Glauber dynamics of a lattice gas on the square–octagon lattice

Every site of the square–octagon lattice (each site has 2 square bonds and 1 linking bond) has a particle (●) or none (○). A configuration's weight has a factor 0 per square bond with both ends occupied, 3/2 per linking bond with both ends occupied and 1/2 per particle. At rate 1 each site is redrawn given the rest. Bound the generator's least nonzero decay rate Δ, for all large periodic systems whose sides are multiples of 6 cells.

All bounds and ranges are rounded outwards (lower limits down, upper ones up). The percentage width comes from the printed bounds.

Dobrushin's bound. A one-site difference between two coupled copies heals at rate 1. It spreads to a neighbour no faster than its influence, the total variation by which it changes that neighbour's law. So Δ ≥ 1 − Σ influence. Throughout, outside neighbours are treated as independent, even if shared or adjacent, which only adds cases. A site's law, as one neighbour (the partner) changes, with one row for each value of its odds:
other neighbours | odds ●:○ without the partner | P(●) if the partner is ●, ○ | influence
square bond:
square ●, linking ● | 0:1 | 0, 0 | 0
square ○, linking ● | 3:4 | 0, 3/7 | 3/7
square ○, linking ○ | 1:2 | 0, 1/3 | 1/3
linking bond:
square ●● | 0:1 | 0, 0 | 0
square ○○ | 1:2 | 3/7, 1/3 | 2/21
Here 1 − (2·3/7 + 1·2/21) gives Δ ≥ 1/21.

Pairs. Minus the generator is a sum H of projectors hₓ = 1 − (conditional average over site x), which commute unless adjacent, so H² ≥ H + Σ{h,h′} over bonds. Also {h,h′} ≥ −c(h + h′), with c the two sites' maximal correlation given the rest. The largest distinct values:
bond | their odds without each other | joint weights | c²
square | 3:4, 3:4 | [[0,3], [3,4]] | 9²/(3·7·3·7) = 9/49
linking | 1:2, 1:2 | [[3,4], [4,8]] | 8²/(7·12·7·12) = 4/441
So the largest c on each bond equals the largest influence, and this gains nothing on Dobrushin.

The coefficient of h may depend on the other sites, which h leaves alone. An exact check shows {h,h′} + ah + a′h′ ≥ 0 with these a, listed by the site's odds without its partner, for partner ●, ○ (a dash where h vanishes):
square bond: 3:4 → –, 0.43; 1:2 → –, 0.34
linking bond: 1:2 → −0.01, 0.18
Over its bonds, a site's a add up to 2·0.43 − 0.01 = 0.85 amid square ○○, linking ●; 2·0.34 + 0.18 = 0.86 amid square ○○, linking ○. The largest possible sum is 0.86, so Δ ≥ 0.14.

Clusters. A semidefinite program shares the products in H² among the bonds and the connected sets of k sites, so that each set's Σb{h,h′} + Σah is ≥ 0 for every boundary. Then Δ ≥ 1 − Σa, summed over the sets that contain a site.
k | shapes | boundary cases | Δ ≥ (each a constant) | Δ ≥ (each a depends on the neighbours) | unknowns in the latter | seconds
2 | 2 | 7 | 0.0476 | 0.155 | 4 | 0.01
3 | 2 | 30 | 0.211 | 0.296 | 19 | 0.03
4 | 5 | 78 | 0.302 | 0.375 | 48 | 0.1
5 | 6 | 218 | 0.342 | 0.384 | 106 | 0.5
Without the positive products of non-neighbours, k = 5 gives 0.190.

Upper bound. Δ ≤ ⟨H²⟩/⟨H⟩ for any test function. Take Σεₓuₓ, with u = 1, 0 on ●, ○ and ε changing sign across square bonds only. With dₓ = hₓuₓ, the ratio is 1 + 2Σ_bonds Re(ε*ε′)⟨dd′⟩/Σ_sites |ε|²⟨d²⟩. Each average lies between its extremes over all boundary conditions of a surrounding patch:
patch | ⟨d²⟩ | ⟨dd′⟩ square | ⟨dd′⟩ linking | Δ ≤
6 sites (0.01 s) | 0.124 to 0.159 | 0.0261 to 0.0356 | −0.022 to −0.004 | 0.647
10 sites (0.01 s) | 0.137 to 0.157 | 0.0303 to 0.0356 | −0.0104 to −0.0071 | 0.569
14 sites (0.02 s) | 0.137 to 0.15 | 0.0314 to 0.0344 | −0.00972 to −0.00815 | 0.527
20 sites (0.5 s) | 0.139 to 0.147 | 0.0317 to 0.0339 | −0.00943 to −0.00815 | 0.514
Per cell, the last is 1 + (−8·0.0317 − 4·0.00815)/(4·0.147). So 0.384 ≤ Δ ≤ 0.514, a width of 25% of the upper bound.